Density-matrix bounds for triplet BeO as its bond stretches, (8e, 8o)

The bond length is set to r = 1.3, 1.5, 1.8, 2.2, 2.6, 3 and 3.8 Å. At each point H is the Coulomb Hamiltonian of 8 electrons in the 8 natural orbitals of a ³B₁ CASSCF/STO-3G solution, with 2 inner orbitals (2 a₁) kept full. The orbitals are instead those of ³A₂ at 2.6, 3 and 3.8 Å. This finite model is defined by its integrals in double precision, and its lower bounds say nothing about the continuum.

Orbitals at 1.5 Å (C2v labels; main atomic weights):
1 (a₁): O 2sσ
2 (a₁): σ; O 2p 82%, Be 2s 13%
3 (b₂): O 2pπ
4 (a₁): σ on Be; Be 2s 73%, Be 2p 20%
5 (b₁): O 2pπ
6 (b₂): Be 2pπ
7 (a₁): σ on Be; Be 2p 76%, Be 2s 13%
8 (b₁): Be 2pπ

E(r) is H's lowest triplet eigenvalue, in millihartree (mEh) from −88.232 hartree. The correlation energy will mean its depth below Φ, the high-spin determinant of these orbitals with most weight in that state. How do the lower bounds hold up along this path, and what do they prove about its shape?

Energy bounds are rounded outwards (lower ones down, upper ones up). The gaps and percentages that follow come from the printed numbers, and are rounded up where marked ≤.

⟨H⟩ is linear in the one- and two-electron density matrices (the moments), so its minimum under conditions that every state obeys is a lower bound, here certified in interval arithmetic. The minimizing moments are called the optimum. With annihilators a, occupations n = a†a and their total N, ⟨B†B⟩ ≥ 0 for any linear combination B of monomials aa (D), a†a† (Q) or a†a (G). For aaa (T1) or a†aa (T2), the three-electron terms cancel in ⟨B†B + BB†⟩ ≥ 0. With S_z = S = 1, the sum rules are ⟨X(N↑ − 5)⟩ = ⟨X(N↓ − 3)⟩ = ⟨XS₊⟩ = 0 for X = 1 or a†a.

Full CI gives the trial state Ψ, which is numerically exact, so the gaps below are the lower bounds' own slack.
r | state | natural occupations | weight of Φ | correlation energy | E ≤
1.3 Å | ³B₁ | 2.00 1.98 1.95 1.00 0.99 0.05 0.02 0.02 | 0.95 | 53.7 | −43.649
1.5 Å | ³B₁ | 2.00 1.96 1.94 1.00 0.99 0.06 0.03 0.02 | 0.93 | 62.8 | −62.349
1.8 Å | ³B₁ | 2.00 1.93 1.91 1.00 0.99 0.08 0.06 0.03 | 0.89 | 78.7 | −28.299
2.2 Å | ³B₁ | 2.00 1.97 1.79 1.00 1.00 0.10 0.08 0.06 | 0.84 | 87.7 | 15.654
2.6 Å | ³A₂ | 2.00 2.00 1.79 1.00 1.00 0.08 0.08 0.06 | 0.89 | 53.0 | 22.154
3 Å | ³A₂ | 2.00 2.00 1.79 1.00 1.00 0.07 0.07 0.06 | 0.90 | 52.1 | 22.956
3.8 Å | ³A₂ | 2.00 2.00 1.79 1.00 1.00 0.07 0.07 0.07 | 0.90 | 51.8 | 23.997

Lower bounds, with each gap as a share of the correlation energy:
r | DQ | DQG | DQG+T1 | DQG+T1+T2
1.3 Å | −583 (1004%) | −55.81 (23%) | −50.50 (13%) | −44.159 (0.95%)
1.5 Å | −714 (1038%) | −74.61 (20%) | −69.45 (11%) | −63.110 (1.2%)
1.8 Å | −842 (1034%) | −40.51 (16%) | −36.21 (10%) | −29.438 (1.4%)
2.2 Å | −951 (1102%) | 7.01 (9.9%) | 8.99 (7.6%) | 14.767 (1.0%)
2.6 Å | −1035 (1995%) | 19.08 (5.8%) | 19.91 (4.2%) | 22.104 (0.094%)
3 Å | −1101 (2157%) | 22.146 (1.6%) | 22.469 (0.93%) | 22.949 (0.013%)
3.8 Å | −1208 (2378%) | 23.870 (0.25%) | 23.962 (0.068%) | 23.995 (≤ 0.0039%)
mean seconds | 0.4 | 0.7 | 1.4 | 11

Next is the DQG optimum, uncertified. An eigenvalue is the least value of a condition's mean square over B with coefficients of norm 1 (– if above −10⁻⁵). At 1.3 Å, 1.5 Å, 1.8 Å, 2.2 Å and 2.6 Å another triplet is so close that the optimum may resemble a mixture of states.
r | DQG gap | largest difference from Ψ's occupations | T1 eigenvalue | T2 eigenvalue | gap closed by T1
1.3 Å | 12.161 | 0.48 | −0.0073 | −0.013 | 44%
1.5 Å | 12.261 | 0.48 | −0.011 | −0.019 | 42%
1.8 Å | 12.211 | 0.48 | −0.013 | −0.020 | 35%
2.2 Å | 8.644 | 0.56 | −0.014 | −0.016 | 23%
2.6 Å | 3.074 | 0.16 | −0.0095 | −0.017 | 27%
3 Å | 0.810 | 0.066 | −0.0028 | −0.021 | 40%
3.8 Å | 0.127 | 0.031 | −0.015 | −0.042 | 72%

At 1.5 Å, where the DQG gap is largest in mEh, Ψ has the leading weights |22211000⟩ 0.934, |22111100⟩ 0.012, |21111110⟩ 0.0087 (digits are occupations of that point's natural orbitals, in order). The DQG optimum violates T1, for example on orbitals 3 [O 2pπ] and 6 [Be 2pπ]. Take B₁ = a₆↓a₆↑a₃↑ and B₂ = a₆↑a₃↓a₃↑ (braces are anticommutators).
rounded mean of | Ψ | DQG
{B₁†, B₁} = n₃↑n₆↑n₆↓ + (1−n₃↑)(1−n₆↑)(1−n₆↓) = 1 − n₃↑ − n₆↑ − n₆↓ + n₃↑n₆↑ + n₃↑n₆↓ + n₆↑n₆↓ | 0.003 | 0.005
{B₂†, B₂} = n₃↑n₃↓n₆↑ + (1−n₃↑)(1−n₃↓)(1−n₆↑) | 0.003 | −0.001
{B₁†, B₂} = −[n₃↑n₆↑ − (1−n₃↑)(1−n₆↑)]a†₆↓a₃↓ = (1 − n₃↑ − n₆↑)a†₆↓a₃↓ | 0.000 | 0.006
The last column's −0.001 for B₂ is already impossible, and the cross term makes it worse. For B = B₁ − B₂, ⟨B†B + BB†⟩ = 0.005 − 0.001 − 2×0.006 = −0.008, against 0.006 in Ψ. Alone, this 2×2 block gives E ≥ −74.53, closing 0.7% of the gap.

That optimum also violates T2, for example on orbitals 3, 5 [O 2pπ] and 6, 8 [Be 2pπ]. Take B₁ = a†₅↑a₆↑a₃↓, B₂ = a†₈↑a₆↑a₃↓ and B₃ = a†₅↑a₃↓a₃↑.
rounded mean of | Ψ | DQG
{B₁†, B₁} = n₃↓(1−n₅↑)n₆↑ + (1−n₃↓)n₅↑(1−n₆↑) = n₅↑ − n₃↓n₅↑ + n₃↓n₆↑ − n₅↑n₆↑ | 0.0098 | 0.4658
{B₂†, B₂} = n₃↓n₆↑(1−n₈↑) + (1−n₃↓)(1−n₆↑)n₈↑ | 0.0148 | 0.0192
{B₃†, B₃} = n₃↑n₃↓(1−n₅↑) + (1−n₃↑)(1−n₃↓)n₅↑ | 0.0158 | 0.0147
{B₁†, B₂} = −[n₃↓n₆↑ − (1−n₃↓)(1−n₆↑)]a†₈↑a₅↑ = (1 − n₃↓ − n₆↑)a†₈↑a₅↑ | −0.0008 | −0.0510
{B₁†, B₃} = −[n₃↓(1−n₅↑) − (1−n₃↓)n₅↑]a†₆↑a₃↑ = −(n₃↓ − n₅↑)a†₆↑a₃↑ | 0.0014 | 0.0433
{B₂†, B₃} = −[n₃↓ + (1−n₃↓)]a†₅↑a†₆↑a₈↑a₃↑ = −a†₅↑a†₆↑a₈↑a₃↑ | 0.0118 | 0.0108
For B = B₁ + 4B₂ − 4B₃, the last column gives ⟨B†B + BB†⟩ = 0.4658 + 16×0.0192 + 16×0.0147 − 8×0.0510 − 8×0.0433 − 32×0.0108 = −0.0918, against 0.1042 in Ψ. Alone, this 3×3 block gives E ≥ −74.56, closing 0.4% of the gap.

At 3.8 Å, Ψ has the leading weights |22211000⟩ 0.896, |22011200⟩ 0.035, |22011020⟩ 0.035. The DQG optimum violates T2, for example on orbitals 2 [σ on O], 3 [Be 2sσ] and 8 [Be 2pσ]. Take B₁ = a†₈↑a₃↓a₂↓ and B₂ = a†₃↑a₈↓a₂↓.
rounded mean of | Ψ | DQG
{B₁†, B₁} = n₂↓n₃↓(1−n₈↑) + (1−n₂↓)(1−n₃↓)n₈↑ = n₈↑ + n₂↓n₃↓ − n₂↓n₈↑ − n₃↓n₈↑ | 0.896 | 0.914
{B₂†, B₂} = n₂↓(1−n₃↑)n₈↓ + (1−n₂↓)n₃↑(1−n₈↓) | 0.034 | 0.015
{B₁†, B₂} = −[n₂↓ + (1−n₂↓)]a†₃↑a†₃↓a₈↓a₈↑ = −a†₃↑a†₃↓a₈↓a₈↑ | 0.176 | 0.175
For B = B₁ − 4B₂, the last column gives ⟨B†B + BB†⟩ = 0.914 + 16×0.015 − 8×0.175 = −0.246, against 0.032 in Ψ. Alone, this 2×2 block, the better of two tried, gives E ≥ 23.883, closing 10% of the gap.

One point's lower bound and another's upper bound enclose E(3.8 Å) − E(1.5 Å), which the trial energies put at 86.346.
conditions | at least | at most | width over that
DQG | 23.870 − (−62.349) = 86.219 | 23.997 − (−74.61) = 98.607 | 14%
DQG+T1 | 23.962 − (−62.349) = 86.311 | 23.997 − (−69.45) = 93.447 | 8.3%
DQG+T1+T2 | 23.995 − (−62.349) = 86.344 | 23.997 − (−63.110) = 87.107 | 0.88%
DQG proves that 1.5 Å is the lowest of these points in this orbital space, whereas DQ cannot rule out 1.3 Å, 1.8 Å, 2.2 Å, 2.6 Å, 3 Å or 3.8 Å.